Replacing the long-range repulsion in a C₁₂H₁₀ hydrocarbon with one square and one hexagon by a short-range lower bound

The molecule is C₁₂H₁₀, with the SMILES C=CC1=Cc2cccc(C=C)c21. Its 12 carbons, numbered in that order, have one π orbital each, and the 13 bonds are 1–2–…–11, 3–12, 5–12 and 9–12. The Hamiltonian is H = −t Σ hᵢⱼ + U Σ nᵢ↑nᵢ↓ + Σ Vᵢⱼ(nᵢ − 1)(nⱼ − 1), where hᵢⱼ = Σσ (c†ᵢσ cⱼσ + h.c.) hops along a bond. Here t = 2.4 eV and U = 8 eV. The geometry is idealized as flat, with bonds of 1.4 Å, regular rings, radial bonds from the rings and 120° angles in the chains; 1–2–3–12 and 12–9–10–11 are trans. The last sum has each pair of atoms once. At r Å apart, Vᵢⱼ is the screened form U/(2√(1 + 0.6117r²)) rounded to 0.01 eV, which at the shortest distances gives 2.70 eV at 1.40 Å, 2.17 eV at 1.98 Å and 1.87 eV at 2.42 Å.

E₀ is the lowest energy of this finite Pariser–Parr–Pople model with 12 π electrons. How much of the repulsion can a short-range model keep, while staying below it as an operator?

Bounds are rounded outwards (lower ones down, upper ones up), and the uniform repulsion W is rounded down. Errors come from the printed numbers.

Up to one-body terms the repulsion is ½Σᵢⱼ Vᵢⱼnᵢnⱼ, with Vᵢᵢ = U. Some of its rows are:
atom 1: 8.00, 2.70, 1.87, 1.53, 1.15, 0.88, 0.77, 0.81, 1.00, 0.96, 0.77, 1.28
atom 2: 2.70, 8.00, 2.70, 1.77, 1.42, 1.04, 0.93, 1.01, 1.33, 1.28, 0.96, 1.77
atom 3: 1.87, 2.70, 8.00, 2.70, 2.17, 1.43, 1.20, 1.27, 1.71, 1.43, 1.04, 2.70
atom 4: 1.53, 1.77, 2.70, 8.00, 2.70, 1.71, 1.27, 1.20, 1.43, 1.12, 0.88, 2.17
atom 5: 1.15, 1.42, 2.17, 2.70, 8.00, 2.70, 1.87, 1.66, 1.87, 1.31, 1.02, 2.70
atom 6: 0.88, 1.04, 1.43, 1.71, 2.70, 8.00, 2.70, 1.87, 1.66, 1.16, 0.98, 1.87

Put xᵢ = nᵢ − 1, so that Σxᵢ = 0; all eigenvalues below are on such neutral vectors. If V − W is positive semidefinite on them, dropping ½x·(V − W)x can only lower the energy. This is Onsager's argument, and it leaves the repulsion W and a one-body potential. The simpler model's ground state, tried in the full H, also gives an upper bound. A uniform on-site W can be as large as V's least eigenvalue, 4.552 eV, whose charge pattern is (0.07, −0.17, 0.40, −0.26, 0.40, −0.22, 0.19, −0.23, 0.40, −0.15, 0.07, −0.49). With W = 4.55 eV, the dropped term's mean in H's numerical ground state is spread over V's eigenvectors as follows.

eigenvalue v | ⟨x²⟩ along it | ½(v − 4.55)⟨x²⟩
4.552 | 0.5837 | 0.001
4.752 | 0.5184 | 0.052
4.839 | 0.4953 | 0.072
5.047 | 0.4718 | 0.117
5.239 | 0.4524 | 0.156
5.598 | 0.4093 | 0.214
5.797 | 0.2626 | 0.164
6.618 | 0.2209 | 0.228
7.532 | 0.1674 | 0.250
9.238 | 0.0926 | 0.217
10.558 | 0.0629 | 0.189

A small semidefinite program then chooses, for each of three ranges, a W that is positive semidefinite on neutral vectors and makes that mean nearly least, and V − W ⪰ 0 is checked exactly after rounding. The longest-ranged W is not shown. The table has each entry where some W isn't 0.

atom or pair | V | W on-site | W up to one bond
1 | 8.00 | 5.13 | 6.36
2 | 8.00 | 5.02 | 5.85
3 | 8.00 | 3.77 | 5.17
4 | 8.00 | 5.40 | 5.58
5 | 8.00 | 3.75 | 5.36
6 | 8.00 | 5.24 | 5.65
7 | 8.00 | 4.28 | 5.84
8 | 8.00 | 5.03 | 5.65
9 | 8.00 | 3.86 | 5.45
10 | 8.00 | 5.00 | 5.85
11 | 8.00 | 5.16 | 6.24
12 | 8.00 | 5.11 | 5.08
1–2 | 2.70 | 0 | 0.89
2–3 | 2.70 | 0 | 0.48
3–4 | 2.70 | 0 | 0.28
3–12 | 2.70 | 0 | 0.25
4–5 | 2.70 | 0 | 0.45
5–6 | 2.70 | 0 | 0.53
5–12 | 2.70 | 0 | 0.29
6–7 | 2.70 | 0 | 0.63
7–8 | 2.70 | 0 | 0.68
8–9 | 2.70 | 0 | 0.44
9–10 | 2.70 | 0 | 0.51
9–12 | 2.70 | 0 | 0.43
10–11 | 2.70 | 0 | 0.86

Each interacting model's energy is certified by Barta's inequality in Lieb's cone of spin-reflection-positive states, in about 12 s. The best determinant found, which breaks spin symmetry with |n↑ − n↓| up to 0.68, gives −21.321 eV, which is 2.227 eV above the last row's upper bound. Errors are measured from that bound, as shares of this correlation energy.

W | largest eigenvalue of V − W | dropped term's mean in H's state | Σ⟨nᵢ↑nᵢ↓⟩ in the simpler model | E₀ ≥ | E₀ ≤ | lower bound's error
none (Hartree) | 10.56 | 10.162 | 3.00 | −36.824 | −20.311 | 596%
uniform on-site | 6.01 | 1.660 | 2.06 | −25.346 | −23.392 | 81%
on-site | 5.84 | 1.401 | 2.02 | −25.068 | −23.415 | 68%
up to one bond | 3.85 | 0.557 | 1.93 | −24.131 | −23.521 | 26%
up to two bonds | 2.81 | 0.259 | 1.90 | −23.816 | −23.540 | 12%
all of V | 0.00 | 0.000 | 1.87 | −23.549 | −23.548 | –

Cutting V off in the fluctuations x, while keeping the one-body potential, isn't safe. Taking U alone or U and the bonds' Vᵢⱼ as W leaves least eigenvalues of −3.45 and −3.96 eV in V − W, and gives energies of about −19.352 and −23.401 eV, both above E₀.